Quantum Max Cut on a tree with 4 vertices

On 4 qubits, hᵢⱼ = (1 − SWAPᵢⱼ)/2 projects on a singlet. Bound the top eigenvalue λ of Σ hᵢⱼ over the 3 edges 1–2, 2–3, 3–4.

Bounds are rounded outwards (lower ones down, upper ones up). Percentages come from the printed bounds, and the share of λ that the matching achieves is rounded down.

Any state's score bounds λ from below. A maximum cut, {1,3} | {2,4}, takes every edge, and scores 3/2 as a product state. Singlets on the matching 1–2, 3–4 leave 1/4 on the other edges, and score 2 + 1/4 = 2.25.

From above, a star of d edges has Σh ≤ (d+1)/2, so the positive parts of 2⟨h⟩ − 1 form a fractional matching. Its dual, yᵢ + yⱼ ≥ 1 with y = 1 on {1,3} (0 elsewhere), gives λ ≤ (3 + 2)/2 = 2.5.

Squares of Hermitian operators are nonnegative, and expand by h² = h and {hᵢⱼ, hᵢₖ} = (hᵢⱼ + hᵢₖ − hⱼₖ)/2. Images are under (1 4)(2 3).
  (6 − 5h₁₂ − 2h₂₃)² = 36 − 30h₁₂ − 15h₂₃ − 5h₁₃, weight 1, 2 images
The weighted sum is ≥ 0, with constant 2×36 = 72. Dropping non-edges, each coefficient of −h should reach 30:
  1–2, 3–4: 30
  2–3: 2×15 = 30
So λ ≤ 72/30 = 2.4.

Diagonalization certifies 2.366025 ≤ λ ≤ 2.366026. Measured from the lower end, the stars are 5.7% off and these squares 1.4%. At level k of a hierarchy, a semidefinite program finds the best sum of squares of degree-k polynomials in Paulis or swaps:
  Pauli level 1 (4 moments): λ ≤ 3.0001, 27% off
  swap level 1 (7 moments): λ ≤ 2.366026, <0.001% off
  Pauli level 2 (7 moments): λ ≤ 2.366026, <0.001% off
  swap level 2 (7 moments): λ ≤ 2.366026, <0.001% off

Total spin 2 scores 0. For each lower total spin S, the top eigenvalue, and its bound from swap level 1 with ⟨hS²⟩ = S(S+1)⟨h⟩ imposed:
  S = 1, irrep [3,1], dimension 4 − 1 = 3: x/2 ≈ 1.707, where x² − 4x + 2 = 0; bound 1.708
  S = 0, irrep [2,2], dimension 6 − 4 = 2: x/2 ≈ 2.366, where x² − 6x + 6 = 0; bound 2.367
Only S = 0 has a bound reaching λ.

By the printed squares alone, the matching achieves 2.25/2.4 ≥ 93.7% of λ.